Bosons at fillings 1/2, 2 and 30 of the lowest Landau level, with V₀ = 1 and V₂ = 2

Spinless bosons on the infinite plane are confined to the lowest Landau level, with ν particles per flux quantum. A pair with relative angular momentum m costs Vₘ, with V₀ = 1 and V₂ = 2, and all others zero. We bound e, the least energy per particle, in this projected model.

Bounds are rounded outwards: lower ones down, and upper ones (the trial states' energies) up. Gaps and percentages come from the printed numbers.

The guiding centres Rⱼ have a structure factor s = ⟨|Σⱼ exp(ik·Rⱼ)|²⟩/N ≥ 0, averaged over angles and without the mean density's peak. Write x = k² and [f] = ∫s f exp(−x/2) dx. A particle has on average aₘ = 2ν − 2(−1)ᵐ + [Lₘ] ≥ 0 partners of relative angular momentum m, with Laguerre's Lₘ(x). The statistics make aₘ = 0 for odd m. With U = L₀ + 2L₂ = 3 − 4x + x², e = ½ΣVₘaₘ = 3ν − 3 + [U]/2. Since s ≥ 0, any W ≤ U has [W] ≤ [U]. A certificate is a W whose moment the constraints bound from below. Interval arithmetic proves each inequality for all x > 0.

ν = 1/2.
W = −0.462L₁ + 1.707L₂ − 0.084L₃ + 0.012L₅ = 1.173 − 2.76x + 1.575x²/2 − 0.036x³/6 + 0.06x⁴/24 − 0.012x⁵/120 ≤ U

x | 0.5 | 1 | 2 | 3.1 | 4 | 7 | 10 | 14.3
U | 1.250 | 0 | −1.000 | 0.210 | 3.000 | 24.00 | 63.00 | 150
W | −0.011 | −0.803 | −1.208 | 0.208 | 2.887 | 22.70 | 61.32 | 150

So [W] = 4.482 − 2.346ν + 1.707a₂, and e ≥ −1.5 + 1.6545 = 0.1545.

ν = 2.
W = −0.38L₁ + 1.5L₂ − 0.16L₃ + 0.02L₅ = 0.98 − 2.24x + 1.22x²/2 − 0.04x³/6 + 0.1x⁴/24 − 0.02x⁵/120 ≤ U

x | 0.5 | 1 | 2.4 | 4 | 7 | 10 | 15.4
U | 1.250 | 0 | −0.840 | 3.000 | 24.00 | 63.00 | 179
W | 0.012 | −0.653 | −0.850 | 2.249 | 20.11 | 57.91 | 177

So [W] = 4.04 − 1.96ν + 1.5a₂, and e ≥ 3 + 0.06 = 3.06.

ν = 30.
W = −0.06L₁ + 1.07L₂ = 1.01 − 2.08x + 1.07x²/2 ≤ U

x | 0.5 | 1 | 2.1 | 4 | 7 | 10 | 15
U | 1.250 | 0 | −0.990 | 3.000 | 24.00 | 63.00 | 168
W | 0.104 | −0.535 | −0.999 | 1.250 | 12.67 | 33.71 | 90.19

So [W] = 2.26 − 2.02ν + 1.07a₂, and e ≥ 87 − 29.17 = 57.83.

From above, a condensate with one vortex in each cell of area 2π has e = νΣU(G²) exp(−G²/2), over all reciprocal vectors. The triangular lattice's first shells, of six each, have G² = 4π/√3 times 1, 3 and 4, where U = 26.62, 389.7 and 729.1. The table sums all shells, unrounded, and its rectangular lattice is the best of 93 shapes tried. Laughlin's 1/p state has aₘ = 0 for m < p, so its energy is at most the largest that the constraints then allow.

State | ν = 1/2 | ν = 2 | ν = 30
triangular vortex lattice | 3.65 | 14.59 | 219
square vortex lattice | 3.42 | 13.67 | 205
rectangular vortex lattice, sides 1 : √8 | 1.82 | 7.26 | 109
Laughlin fluid | 5.46 (1/2) | – | –
domains of Laughlin's 1/2 and a vortex lattice | – | 8.07 (lattice at ν = 9/4) | –

Optimized lower bounds follow, first from the pair constraints up to a given m, and last with one group of them left out.

Constraints | ν = 1/2 | ν = 2 | ν = 30 | Time
m ≤ 2 | 0 | 2.60 | 58 | 0.01 s
m ≤ 3 | 0 | 2.60 | 58 | 0.02 s
m ≤ 5 | 0.15 | 3.09 | 62 | 0.02 s
m ≤ 7 | 0.17 | 3.09 | 62 | 0.02 s
m ≤ 11 | 0.17 | 3.14 | 62 | 0.04 s
m ≤ 15 | 0.17 | 3.15 | 62 | 0.06 s
m ≤ 19 | 0.17 | 3.15 | 62 | 0.07 s
m ≤ 19 without the statistics' zeros | 0 | 1.99 | 57 | –
m ≤ 19 without aₘ ≥ 0 | −3.30 | −0.60 | 49 | –

With gaps relative to the best trial energy:
At ν = 1/2, 0.17 ≤ e ≤ 1.82 (91%).
At ν = 2, 3.15 ≤ e ≤ 7.26 (57%).
At ν = 30, 62 ≤ e ≤ 109 (43%).

The first amplitudes at the relaxations' optima are uncertified, and 0 means under 0.0005.

m | 0 | 2 | 4 | 6
ν = 1/2: aₘ with pair constraints | 0.36 | 0 | 6.99 | 0
in the best trial state | 1.68 | 0.97 | 2.38 | 4.09
ν = 2: aₘ with pair constraints | 6.32 | 0 | 15.43 | 12.48
in the best trial state | 6.73 | 3.89 | 9.51 | 16.35
ν = 30: aₘ with pair constraints | 125.57 | 0 | 144.58 | 216.58
in the best trial state | 100.96 | 58.31 | 142.61 | 245.21